The second [3,1]Pᵉ level of four electrons on a many-valley donor of charge 18, by projecting the repulsion

In an isotropic effective-mass model, four electrons with spin and valley labels are bound to a fixed charge Z = 18. In the continuum and in effective hartree, H = Σᵢ(pᵢ²/2 − 18/rᵢ) + Σᵢ<ⱼ 1/rᵢⱼ. The sector [3,1]Pᵉ has an orbital function of Young symmetry [3,1] (three electrons can share an orbital, but not four), L = 1 and even parity, with multiplets at E₁ ≤ E₂ ≤ …. Enclose E₂.

Bounds and ranges are rounded outwards (lower ends down, upper ends up), with the blocks' levels rounded down. The shares kept and each step's gap come from the printed numbers.

Without repulsion the orbitals lie at −162/n², and [3,1]Pᵉ begins with 1s²2p² at −405; 1s²2p3p (two levels) at −382.5. So E₂ ≥ −382.5. As Z → ∞ the second level becomes 1s²2p3p. The hydrogenic Slater integrals of 1s²2p3p, in units of Z, are F⁰ = 5/8 for 1s²; F⁰ = 59/243, G¹ = 112/2187 for 1s2p; F⁰ = 1783/16384, G¹ = 891/65536 for 1s3p; F⁰ = 36697/390625, F² = 2022/78125, G⁰ = 96768/9765625, G² = 110592/9765625 for 2p3p.

For a projector P on pair functions, Cauchy–Schwarz gives 1/r₁₂ ≥ P(P r₁₂ P)⁻¹P (Bazley). With a single function this replaces ⟨1/r₁₂⟩ by 1/⟨r₁₂⟩. At Z = 18 the six pairs of 1s²2p3p [3,1]Pᵉ are:
pair | number | ⟨1/r₁₂⟩ | ⟨r₁₂⟩ | share kept
1s² [2]S | 1 | F⁰ = 11.25 | 0.1215 | 73%
1s2p [1,1]P° | 1.4203 | F⁰ − G¹/3 = 4.063 | 0.2990 | 82%
1s2p [2]P° | 0.5797 | F⁰ + G¹/3 = 4.678 | 0.2838 | 75%
1s3p [1,1]P° | 0.4402 | F⁰ − G¹/3 = 1.877 | 0.7020 | 76%
1s3p [2]P° | 1.5598 | F⁰ + G¹/3 = 2.040 | 0.6990 | 70%
2p3p [1,1]Pᵉ | 0.1395 | F⁰ − F²/5 + G⁰ − G²/5 = 1.735 | 0.7482 | 77%
2p3p [2]Pᵉ | 0.8605 | F⁰ − F²/5 − G⁰ + G²/5 = 1.460 | 0.7661 | 89%
Summed over pairs, that keeps 19.2 of a repulsion of 25.2.

Let P cover all pairs from 1s, 2p–3p, so that an electron outside this set feels no repulsion. Lower all omitted orbitals of each l to the first of them, written for instance ≥4p (Fox). This comparison Hamiltonian splits into blocks. The inner block, with all four in the set, has 17 states, starting at −379.723 and −362.794. The others have infinitely degenerate levels. Here are the lowest few, one for each symmetry of the core, which is named by its largest component:
1s²2p [2,1]P° + ≥4p: −349.196 − 162/16 ≥ −359.321
1s²2p [3]P° + ≥4p: −348.878 − 162/16 ≥ −359.003
1s² [2]S + ≥3d, ≥3d: −315.726 − 162/9 − 162/9 ≥ −351.726
No such block undercuts −362.794, so E₂ ≥ −362.794.

Next we add hydrogenic shells or compact orbitals r^(l+j) exp(−36r), j = 0, 1, …, whose one-electron levels are also replaced by lower bounds. Compact (1,1) means one s and one p in all. At each step E₂ lies above the lesser of the two block columns, and below full CI in the same orbitals, all verified in interval arithmetic. Gaps are relative to 24.360, the best CI energy's rise above −382.5, and times leave out the integrals and the other moves.
step | added | states | inner block's second level | lowest other block | CI | gap | seconds | other moves tried, and their gaps
1 | 1s, 2p–3p | 17 | −362.794 | [2,1]P° + ≥4p at −359.321 | −357.166 | 23% | 0.2 | –
2 | compact (1,1) | 93 | −360.432 | [2,1]P° + ≥4p at −357.030 | −357.274 | 13% | 0.1 | 4p: 20%
3 | compact (2,2,1) | 549 | −359.562 | [2,1]P° + ≥4p at −356.278 | −357.446 | 8.7% | 0.4 | 4p: 9.9%
4 | 4p | 1021 | −359.342 | [2,1]P° + ≥5p at −352.586 | −357.917 | 5.8% | 0.4 | compact (3,3,2,1): 6.3%; 3d: 8.6%
5 | compact (3,3,2,1) | 4374 | −358.927 | [2,1]P° + ≥5p at −352.276 | −358.008 | 3.8% | 2.1 | 5p: 5.3%; 3d: 5.7%
6 | compact (5,4,3,2) | 14852 | −358.715 | [2,1]P° + ≥5p at −352.132 | −358.069 | 2.7% | 5.3 | 5p: 3.3%; 3d: 3.7%
7 | compact (7,6,5,4,3) | 123893 | −358.500 | [2,1]P° + ≥5p at −352.003 | −358.140 | 1.5% | 49 | 5p: 2.3%; 3d: 2.5%
Thus −358.500 ≤ E₂ ≤ −358.140, from step 7.

These diagnostics are uncertified, and use unrounded values. The last CI state's repulsion of 23.4 comes mainly from the pair symmetries below. The fourth column is the share that the projection misses in each step's own CI state. The last is how far the second inner level, whichever state that then is, falls if this symmetry's repulsion is dropped.
symmetry | pairs | repulsion | missed at steps 1–7 | fall
[2]S | 1.00 | 10.9 | 26%, 6.5%, 3.3%, 3.3%, 2.4%, 1.9%, 1.3% | 10.9
[1,1]P° | 1.87 | 5.99 | 15%, 9.7%, 4.7%, 3.4%, 1.4%, 0.66%, 0.19% | 6.10
[2]P° | 2.12 | 5.21 | 24%, 15%, 7.3%, 4.8%, 2.3%, 1.5%, 0.80% | 9.33
[2]Pᵉ | 0.88 | 1.11 | 11%, 9.4%, 7.8%, 3.8%, 3.4%, 3.1%, 2.6% | 1.19
[1,1]Pᵉ | 0.13 | 0.189 | 22%, 18%, 13%, 6.5%, 4.4%, 3.0%, 2.1% | 0.934
In all 0.23 is missed, 63% of it in [2]S pairs, against a last gap of 0.360. Traces aside, the CI state (in brackets, the inner block's) has 2.000 (2.000) s and 2.000 (2.000) p electrons, and in unscreened orbitals it includes 92.4% (92.5%) 1s²2p3p, 6.0% (4.3%) 1s²2p4p and 0.49% (0.46%) 1s²2p².

A core with L = 0 and even parity can't couple with a free electron to Pᵉ. The [3,1]Pᵉ continuum starts at the lowest [2,1]P° level of three electrons, which a separate calculation puts in [−345.35, −345.34]. So E₂ is bound by 12.79 to 13.16. Step 7's other eigenvalues put E₁ in [−374.557, −374.239]. With the inner block's next level in place of its second, the lower bound on E₃ first clears −358.140 at step 6, with −358.078, and reaches −357.829 at step 7, which proves E₃ − E₂ ≥ 0.311.

Beyond first order, Δ = E₂ + (85/72)Z² − 1.40223Z lies in [−1.241, −0.880]. Projection and CI at other charges give:
Z = 6 (1s, 2p–6p, 3d–4d + 14 compact): E₂ in [−35.137, −35.038], Δ in [−1.051, −0.951]
Z = 10 (1s, 2p–4p + 25 compact): E₂ in [−105.126, −104.957], Δ in [−1.093, −0.923]